Temple's bound for an electron and 6 charges in a centred square pyramid

Centre 1 (charge 3) is at (0,0,0); centres 2–5 (charge −0.5) are at height z = 0, 3 from the z axis, at azimuths 0°, 90°, 180° and 270°; centre 6 (charge −0.5) is at (0,0,3). They are held fixed. An electron in ℝ³, at distances r₁, …, r₆ from them, has H = −½Δ − 3/r₁ + 0.5/r₂ + … + 0.5/r₆ in atomic units. We enclose its ground energy E from a trial function's mean ⟨H⟩ and variance σ².

Bounds are rounded outwards (lower ones down, upper ones up), and gaps come from the printed numbers. Each basis's ⟨H⟩ and Eckart's numerator are rounded up, and ρ and Eckart's denominator down.

The point group C₄v makes the sites within {2–5} equivalent. The distances, which the sums use unrounded, are
site | to 1 | to 2 | to 3 | to 4 | to 5 | to 6 | others' charge/distance, summed | ⟨H⟩ in its 1s orbital
1 | 0 | 3 | 3 | 3 | 3 | 3 | −0.833 | −3.67
2 | 3 | 0 | 4.24 | 6 | 4.24 | 4.24 | 0.563 | –
6 | 3 | 4.24 | 4.24 | 4.24 | 4.24 | 0 | 0.529 | –

The ground state has no node, so the group leaves it unchanged, and all trial functions below are invariant too. If ρ is at most the next level of that symmetry, then ⟨(H−E)(H−ρ)⟩ ≥ 0, so E ≥ ⟨H⟩ − σ²/(ρ − ⟨H⟩) once ⟨H⟩ < ρ. Birman–Schwinger with N Sturmian shells on each of the 6 sites and a bounded tail certifies these floors under the first three such levels:
N | lowest | second | third | time
2 | −4.50 | −1.07 | −0.788 | 50 ms
4 | −4.47 | −0.752 | −0.444 | 50 ms
6 | −4.17 | −0.568 | −0.426 | 60 ms
8 | −3.97 | −0.490 | −0.400 | 0.2 s
12 | −3.797 | −0.4400 | −0.3448 | 1.5 s
So take ρ = −0.44.

As a first trial function u, add up
2e^(−0.8r₁²) + 10e^(−4r₁²) + 8e^(−25r₁²).
With T = −½Δ and V = T − H, normalized u has ⟨T⟩ = 4.67, ⟨V⟩ = 8.28, ‖Tu‖² = 77.6, 2⟨Tu,Vu⟩ = 187.0 and ⟨V²⟩ = 142.9. So ⟨H⟩ is in [−3.61, −3.60] and σ² = ‖Hu‖² − ⟨H⟩² ≈ 77.6 − 187.0 + 142.9 − 13.0, from unrounded integrals, is at most 20.6, which gives E ≥ −3.61 − 20.6/3.16 ≥ −10.2.

Now give each site Gaussians with exponents 0.2×2.5ʲ, j = 0–31 for s, 1–10 for p, 1–6 for d and 2–4 for f, and keep their combinations of that symmetry; the interval integrals take 17 s. Temple uses the Ritz vector, and Lehmann's bound is Temple's maximized over the basis, which grows in j or in angular momentum, whichever gives the smaller σ². The split is the percentage of σ² within 0.04 of a site, from 0.04 to 0.4, and beyond 0.4 (uncertified).
basis | size | ⟨H⟩ | σ² ≤ | split | Temple | Lehmann | its gap/(−E)
s, j≤3 | 12 | −3.232 | 20.1 | 38/54/8 | −10.44 | −4.69 | 40%
s, j≤6 | 21 | −3.653 | 15.2 | 87/13/<1 | −8.39 | −4.62 | 26%
s, j≤10 | 33 | −3.666 | 3.06 | 99/1/<1 | −4.62 | −4.17 | 14%
s, j≤15 | 48 | −3.6666 | 0.321 | 100/<1/<1 | −3.767 | −3.756 | 2.4%
s, j≤20 | 63 | −3.6666 | 0.0334 | 98/<1/2 | −3.677 | −3.677 | 0.28%
s, j≤25 | 78 | −3.66666 | 0.00390 | 84/2/14 | −3.6679 | −3.6679 | 0.034%
s, j≤31 | 96 | −3.666661 | 0.000827 | 27/8/65 | −3.66692 | −3.66691 | 0.0068%
sp, j≤31 | 136 | −3.666747 | 0.000484 | 46/8/46 | −3.66690 | −3.66689 | 0.0039%
spd, j≤31 | 166 | −3.666750 | 0.000475 | 48/9/43 | −3.66690 | −3.66689 | 0.0038%
spdf, j≤31 | 184 | −3.666751 | 0.000463 | 49/8/43 | −3.66690 | −3.66689 | 0.0038%
In the last row Temple's bound is 0.000463/3.23 ≈ 0.00014 under ⟨H⟩, and beats the Sturmian floor −3.797.

Raising the top exponent from 186265 to 1.8×10⁷ divides σ² by 9.6 and lifts Temple's bound by 0.090, while the unrounded ⟨H⟩ moves by 6×10⁻⁸. A missing cusp costs variance in proportion to (charge × ψ)² at the site. The best ψ has |ψ| = 2.9 at {1}, |ψ| = 0.00026 at {2–5} and |ψ| = 0.00025 at {6}, which, counting every site, predicts shares of 100%, <1% and <1%; within 0.04 of the sites, the row s, j≤15 has 100%, <1% and <1%. In the row s, j≤3, Lehmann's vector cuts Temple's error, measured from −3.666751, 6.6-fold although only 21% of it is the wanted state; 41% is the last row's second Ritz state, at −0.354.

Leaving out some of the 184 functions moves the two unrounded bounds as follows:
left out | ⟨H⟩ rises by | Lehmann falls by
j>10 | 6.1×10⁻⁵ | 0.47
exponents up to 0.5 | 0.0043 | 0.0013
p | 7.6×10⁻⁵ | 2.0×10⁻⁵
d | 2.8×10⁻⁶ | 2.9×10⁻⁶
f | 2.6×10⁻⁷ | 1.0×10⁻⁶
those on {1} | 3.1 | 7.9
those on {2–5} | 1.2×10⁻⁶ | 2.3×10⁻⁶
those on {6} | 2.8×10⁻⁷ | 7.6×10⁻⁷

With ρ = −1.07 from N = 2, Temple's last gap would be 0.00018 in place of 0.00014. Lehmann's method with two levels under ρ = −0.345 gives E ≥ −5.09918, no gain. Its floor for the second level of this symmetry is no better than the Sturmian one, which, with the second Ritz value, puts that level in [−0.440, −0.353], which is [3.226, 3.314] above E. By Eckart's inequality, at most (⟨H⟩ − E)/(ρ − E) ≤ 0.00014/3.22 ≤ 4.4×10⁻⁵ of the last Ritz vector's squared norm lies outside the true state. Altogether −3.66689 ≤ E ≤ −3.666751.